Beyond T2 with three-electron density matrices: HBeSH with Be–S at 2.8 Å, (6e, 6o)

The model geometry is planar Cs, with these bond lengths in Å: Be–S 1.92; Be–H1 1.33; S–H2 1.35. Angles: S–Be–H1 180°, H2–S–Be 92°. From there Be–S is set to 2.8 Å, the pieces moving rigidly. H is the Coulomb Hamiltonian of 6 electrons in the 6 natural orbitals of a ¹A′ CASSCF/cc-pVDZ solution, with 8 inner orbitals (7 a′, 1 a″) kept full. This finite model is defined by its integrals in double precision, and its lower bounds say nothing about the continuum.

Orbitals (Cs labels; main atomic weights; outer means beyond the valence shells):
1 (a″): S 3pπ
2 (a′): σ(S–H2); S 3p 56%, H2 1s 42%
3 (a′): σ(Be–S); S 3p 74%, Be 2s 17%
4 (a′): σ*(Be–S); Be 2s 36%, Be 2p 28%, S 3p 26%
5 (a′): σ*(S–H2); H2 1s 51%, S 3p 37%
6 (a″): outer S p

The determinant Φ with occupations |222000⟩ lies at −413.2784 hartree. E is H's lowest singlet eigenvalue, in millihartree (mEh) from there, and −E will be called the correlation energy. How much of the gap that the two-electron conditions leave do the four three-electron conditions close, and which of them matter?

Energy bounds are rounded outwards (lower ones down, upper ones up). The gaps and percentages that follow come from the printed numbers.

⟨H⟩ is linear in the one- and two-electron density matrices (the moments), so its minimum under conditions that every state obeys is a lower bound, here certified in interval arithmetic. The minimizing moments are called the optimum. With annihilators a, occupations n = a†a and their total N, ⟨B†B⟩ ≥ 0 for any linear combination B of monomials aa (D), a†a† (Q) or a†a (G). For aaa (T1) or a†aa (T2), the three-electron terms cancel in ⟨B†B + BB†⟩ ≥ 0. The moments are spin-invariant, and obey the sum rules ⟨X(N − 6)⟩ = ⟨XS_z⟩ = 0 for X = 1 or a†a.

Full CI (95 ¹A′ functions) gives a state Ψ with the leading weights |222000⟩ 0.942, |220200⟩ 0.034, |202020⟩ 0.010, |121101⟩ 0.0059, |022002⟩ 0.0022, |112011⟩ 0.0016. Ψ proves E ≤ −54.4960 and is numerically exact, so a lower bound's gap to that is its own slack. With two-electron moments alone:
conditions | E ≥ | gap | gap over −E | seconds
DQG | −58.21 | 3.714 | 6.8% | 0.08
DQG+T1 | −55.235 | 0.739 | 1.4% | 0.2
DQG+T1+T2 | −54.5805 | 0.0845 | 0.16% | 0.7

T1 and T2 each ask only that a sum of two squares be positive. With three-electron moments as further unknowns, each square can be held positive alone: ⟨B†B⟩ ≥ 0 for B of type aaa (D3) and a†a†a† (Q3), which add up to T1, and a†aa (E3) and a†a†a (F3), which add up to T2. The sum rules, now also with X = a†a†aa, tie the 20 electron triples to the 15 pairs. The unknowns grow from 204 to 1,579, and the new conditions are matrices of these sizes, by spatial symmetry.
operators | a′ | a″
D3, Q3, spin 1/2 | 36 | 34
D3, Q3, spin 3/2 | 8 | 12
E3, F3, spin 1/2 | 112 | 104
E3, F3, spin 3/2 | 44 | 46

Each line below adds some of them to DQG+T1+T2. An eigenvalue is the least value of a condition's mean square over B with coefficients of norm 1, and the last column has those below −10⁻⁵ of the conditions left out, at the optimum found. That optimum is uncertified. Its three-electron moments do not enter ⟨H⟩ and need not be unique, so one violated inequality can sometimes be mended at no cost, even where the whole condition cannot.
added | E ≥ | gap over −E | share of the DQG+T1+T2 gap closed | seconds | eigenvalues
D3 and Q3 | −54.5804 | 0.15% | 0.1% | 5.1 | E3 −0.0015, F3 −0.0016
E3 | −54.5025 | 0.012% | 92% | 6.1 | Q3 −0.00010, F3 −0.00014
F3 | −54.5062 | 0.019% | 88% | 6.0 | D3 −0.00011, E3 −0.00017
E3 and F3 | −54.4975 | 0.0028% | 98% | 7.8 | –
all four | −54.4975 | 0.0028% | 98% | 8.2 | –

With D3 and Q3, the optimum violates F3, for example on orbitals 2 [σ(S–H2)], 3 [σ(Be–S)] and 5 [σ*(S–H2)]. Take B₁ = a†₃↑a†₅↑a₂↓ and B₂ = a†₂↑a†₃↑a₅↓.
rounded mean of | Ψ | optimum
B₁†B₁ = n₂↓(1−n₃↑)(1−n₅↑) = n₂↓ − n₂↓n₃↑ − n₂↓n₅↑ + n₂↓n₃↑n₅↑ | 0.037499 | 0.037577
B₂†B₂ = (1−n₂↑)(1−n₃↑)n₅↓ | 0.000474 | 0.000399
B₁†B₂ = (1−n₃↑)a†₂↑a†₂↓a₅↓a₅↑ | −0.004203 | −0.003984
In the last column the cross term's size exceeds the Cauchy–Schwarz limit √(0.037577×0.000399) = 0.003872. For B = B₁ + 9B₂, ⟨B†B⟩ = 0.037577 + 81×0.000399 − 18×0.003984 = −0.001816, against 0.000239 in Ψ. T2 lets this pass, because the optimum's ⟨BB†⟩ is about 75, which makes up for it. Imposing this 2×2 block alone gains next to nothing.

The optima can be compared with Ψ. In this selection, n with no arrow counts both spins, and S is an orbital's spin.
rounded mean of | Ψ | all four | DQG+T1+T2 | DQG
n₁ | 1.986 | 1.986 | 1.986 | 1.982
n₂ | 1.975 | 1.975 | 1.975 | 1.973
n₃ | 1.922 | 1.922 | 1.922 | 1.919
n₄ | 0.078 | 0.078 | 0.078 | 0.082
n₅ | 0.026 | 0.026 | 0.026 | 0.028
n₆ | 0.014 | 0.014 | 0.014 | 0.016
a†₄↑a†₄↓a₃↓a₃↑ | −0.182 | −0.182 | −0.182 | −0.187
a†₅↑a†₅↓a₂↓a₂↑ | −0.103 | −0.103 | −0.103 | −0.108
a†₆↑a†₆↓a₁↓a₁↑ | −0.049 | −0.049 | −0.050 | −0.055
S₁·S₆ | −0.006 | −0.006 | −0.006 | −0.006
S₃·S₄ | −0.005 | −0.005 | −0.005 | −0.005

So −54.4975 ≤ E ≤ −54.4960. The three-electron conditions divide the gap by about 0.0845/0.0015 = 56, for 12 times the run time.